Exact dimer ground states of a spin-(1, 1, 3/2) chain with one dimer and a lone spin per cell

Each cell n ∈ ℤ has spins aₙ, bₙ and cₙ of lengths 1, 1 and 3/2 (ħ = 1), in that order. With Tₙ = aₙ + bₙ,

H = D + λV, D = Σₙ 0.5 Tₙ², V = Σₙ [bₙ·Tₙ₊₁ + cₙ·Tₙ₊₁ + cₙ·Tₙ].

Singlets on these dimers have energy 0. Bracket the range −λ₋ ≤ λ ≤ λ₊ in which no state is lower.

Bounds are rounded outwards (lower ones down, upper ones up), but values after ≈ are rounded to the nearest. Percentages come from the printed bounds.

If C is a spin, or a sum of spins, outside a dimer of total spin T, and has length at most ℓ, then −r T²/2 ≤ C·T ≤ ℓ T²/2, with r = 1 for ℓ = ½ and ℓ + 1 otherwise, the triplet being the worst case. H ≥ 0 as long as each dimer's term in D pays for its terms in λV.

For λ > 0, the terms of V, grouped by dimer, obey (bₙ₋₁ + cₙ₋₁ + cₙ)·Tₙ ≥ −5 Tₙ²/2, so λ₊ ≥ 1/5.

Any state with ⟨λV⟩ < 0 wins once |λ| > ⟨D⟩/|⟨V⟩|. Trial states that gained little or nothing are left out. As a product state that repeats every two cells, couple a₁ + a₂ (spin 2) with b₁ to total spin 1, pointing up, so that, for example, ⟨a₁·b₁⟩ = −3/2, ⟨aᶻ₁⟩ = 3/4 and ⟨bᶻ₁⟩ = −1/2; couple c₁ + c₂ (spin 3) with b₂ to total spin 2, pointing down, so that, for example, ⟨c₁·b₂⟩ = −2, ⟨cᶻ₁⟩ = −4/3 and ⟨bᶻ₂⟩ = 2/3. Per cell this has ⟨D⟩ = 3/2 and ⟨V⟩ = −25/6, so λ₊ ≤ 9/25 ≈ 0.3600. The best state of a finite run, with singlets and unpolarized lone spins elsewhere, gives λ₊ ≤ 1/4 on c₁…c₂ (total spin 2), 0.2337 on a₁…c₂ (2) and 0.2299 on c₁…c₃ (5/2). Matrix-product states of bond dimension χ give λ₊ ≤ 0.3390/1.4854 ≤ 0.2283 (χ = 16) and 0.3322/1.4572 ≤ 0.228 (χ = 32). Sharing each term among its copies in a cluster, equally or optimally, gives these lower bounds on λ₊:

best cluster tried of each length | equal shares | optimized | short of 0.228 by | time
b₁…c₂ | 0.1999 | 0.1999 | 12% | 0.05 s
c₁…b₃ | 0.162 | 0.204 | 11% | 0.2 s
c₁…c₃ | 0.1979 | 0.214 | 6.1% | 1 s

So 0.214 ≤ λ₊ ≤ 0.228. The lower bound comes from the row c₁…c₃, and the upper from the state with χ = 32, by separate certificates that are not printed.

For λ < 0, the terms of −V, grouped by dimer, obey −(bₙ₋₁ + cₙ₋₁ + cₙ)·Tₙ ≥ −4 Tₙ²/2, so λ₋ ≥ 1/4. H is also the sum of the translates of

0.225 T₁² + 0.275 T₂² + λ[b₁·T₂ + c₁·T₂ + c₁·T₁],

which on a₁…b₂ first turns negative at |λ| = 0.2732 for total spin 5/2, 0.2726 for 7/2, 0.3455 for 9/2 and 0.3750 for 11/2 (and no sooner for any other), so λ₋ ≥ 0.272.

As a product state that repeats every cell, point a₁, b₁, c₁ up. Per cell this has ⟨D⟩ = 3 and ⟨V⟩ = 8, so λ₋ ≤ 3/8 ≈ 0.3750. Finite runs give λ₋ ≤ 1/3 on c₁…c₂ (total spin 4), 0.3031 on a₁…c₂ (4) and 0.2918 on c₁…c₃ (11/2). Matrix-product states give λ₋ ≤ 1.0516/3.7748 ≤ 0.2786 (χ = 4) and 1.0302/3.7078 ≤ 0.2779 (χ = 8). Clusters give these lower bounds on λ₋:

best cluster tried of each length | equal shares | optimized | short of 0.2779 by | time
a₁…b₂ | 0.254 | 0.2726 | 1.9% | 0.04 s
c₁…b₃ | 0.222 | 0.2729 | 1.8% | 0.1 s
c₁…c₃ | 0.247 | 0.2729 | 1.8% | 1 s

So 0.2729 ≤ λ₋ ≤ 0.2779. The lower bound comes from the row c₁…b₃, and the upper from the state with χ = 8, by separate certificates that are not printed.